10 repelling beads joined by 12 springs into two beads bridged by strands of 2, 2, 4 and 4 springs

Classical beads a to j move in three dimensions. Each of the springs ab, ag, bc, be, bj, cd, de, df, dh, fg, hi, ij has the energy r²/2, and each of the 45 pairs of beads adds −ln r, r being their distance. Springs can cross. Enclose the lowest energy E₀.

Bounds are rounded outwards (lower ones down, upper ones up), the best c down, and energies in other dimensions up. Unless stated otherwise, gaps come from the printed bounds.

For any w > 0, −ln r ≥ m(w) − wr²/2 with m = (1 + ln w)/2, and equality at w = 1/r². Giving each pair a weight w leaves Σ m(w) plus a quadratic form in the positions, with the matrix Ω = L − L(w), where L is the springs' graph Laplacian and L(w) that of the weights. So Ω ⪰ 0 proves E₀ ≥ Σ m(w).

Equal weights. The degrees are 2, 4, 2, 4, 2, 2, 2, 2, 2, 2, and det(λ − L) = λ(λ − 2)²(λ² − 4λ + 2)(λ² − 6λ + 6)(λ³ − 10λ² + 28λ − 20). Its lowest nonzero root, 0.58579, must cover the eigenvalue 10w of L(w), so w = 0.05857 (rounded down) and E₀ ≥ −41.35.

Paths. There are 12, 18, 12, 3 pairs at graph distances D = 1, 2, 3, 4. Try w = c/D². By Cauchy–Schwarz a pair's r² is at most D times the sum of r² along a shortest path, so it loads each spring there by c/D, shared equally among such paths. The loads, divided by c, are
ab bj df dh: 1 + 4/2 + 4/3 + (3/2)/4 = 4.7083
bc be cd de: 1 + 3/2 + (7/3)/3 + (1/2)/4 = 3.4028
ag fg hi ij: 1 + 2/2 + (8/3)/3 + 1/4 = 3.1389
Loads up to 1 keep Ω ⪰ 0, so c ≈ 0.2124. The unrounded c gives m ≈ −0.2747, −0.9678, −1.3733, −1.6610 and E₀ ≥ −42.18. Testing Ω directly allows c = 0.2997, for −34.44.

Free weights. E is convex in the Gram matrix of the beads, so its minimum in 9 dimensions is easy to find, and its unrounded distances give the best w, here rounded down.
pairs | D | r | w | m | r in 3D
ab bj df dh | 1 | 2.437 | 0.168 | −0.3919 | 2.45
ag fg hi ij | 1 | 1.715 | 0.339 | −0.0409 | 1.73
bc be cd de | 1 | 1.539 | 0.422 | 0.0686 | 1.51
ac ae cf ch cj ef eh ej | 2 | 3.018 | 0.109 | −0.6082 | 2.94
af hj | 2 | 2.596 | 0.148 | −0.4553 | 2.62
aj fh | 2 | 4.785 | 0.0436 | −1.0663 | 4.88
bd | 2 | 2.254 | 0.196 | −0.3148 | 2.29
bg bi dg di | 2 | 3.727 | 0.0719 | −0.8162 | 3.74
ce | 2 | 1.863 | 0.288 | −0.1224 | 1.97
ad bf bh dj | 3 | 3.434 | 0.0848 | −0.7337 | 3.46
ai fi gh gj | 3 | 6.034 | 0.0274 | −1.2986 | 6.15
cg ci eg ei | 3 | 3.784 | 0.0698 | −0.8311 | 3.70
ah fj | 4 | 5.444 | 0.0337 | −1.1951 | 5.54
gi | 4 | 6.994 | 0.0204 | −1.4461 | 7.13
Ω has the diagonal 0.938, 2.311, 0.292, 2.311, 0.292, 0.938, 0.963, 0.938, 0.963, 0.938, and exact elimination finds only the positive pivots 0.938, 1.57, 0.132, 0.331, 0.008, 0.448, 0.005, 0.01, 0.01. So E₀ ≥ −28.358. Weights of 14 digits (<0.01 s) give −28.300, and with the best of 150 descents in 3D,
−28.300 ≤ E₀ ≤ −28.283.

Relative to the spring energy, which the virial theorem fixes at 22.5, the gap is 58% with equal weights, 62% with paths, 27% with the best c and 0.076% with free weights. The relaxed optimum spans 4 dimensions (numerically), with Σx² = 47.4, 9.28, 1.73, 1.58 along its principal axes. The trial has Σx² = 49.3, 9.50, 1.94. Of the gap, from unrounded values, 0.8% is the quadratic form Ω, and the tangents lose 99.2%, led by the rows of ac (31.3%), ce (20.1%) and cg (13.1%). The best energies found in 1D (−21.106) and in 2D (−27.659) obey the same bound.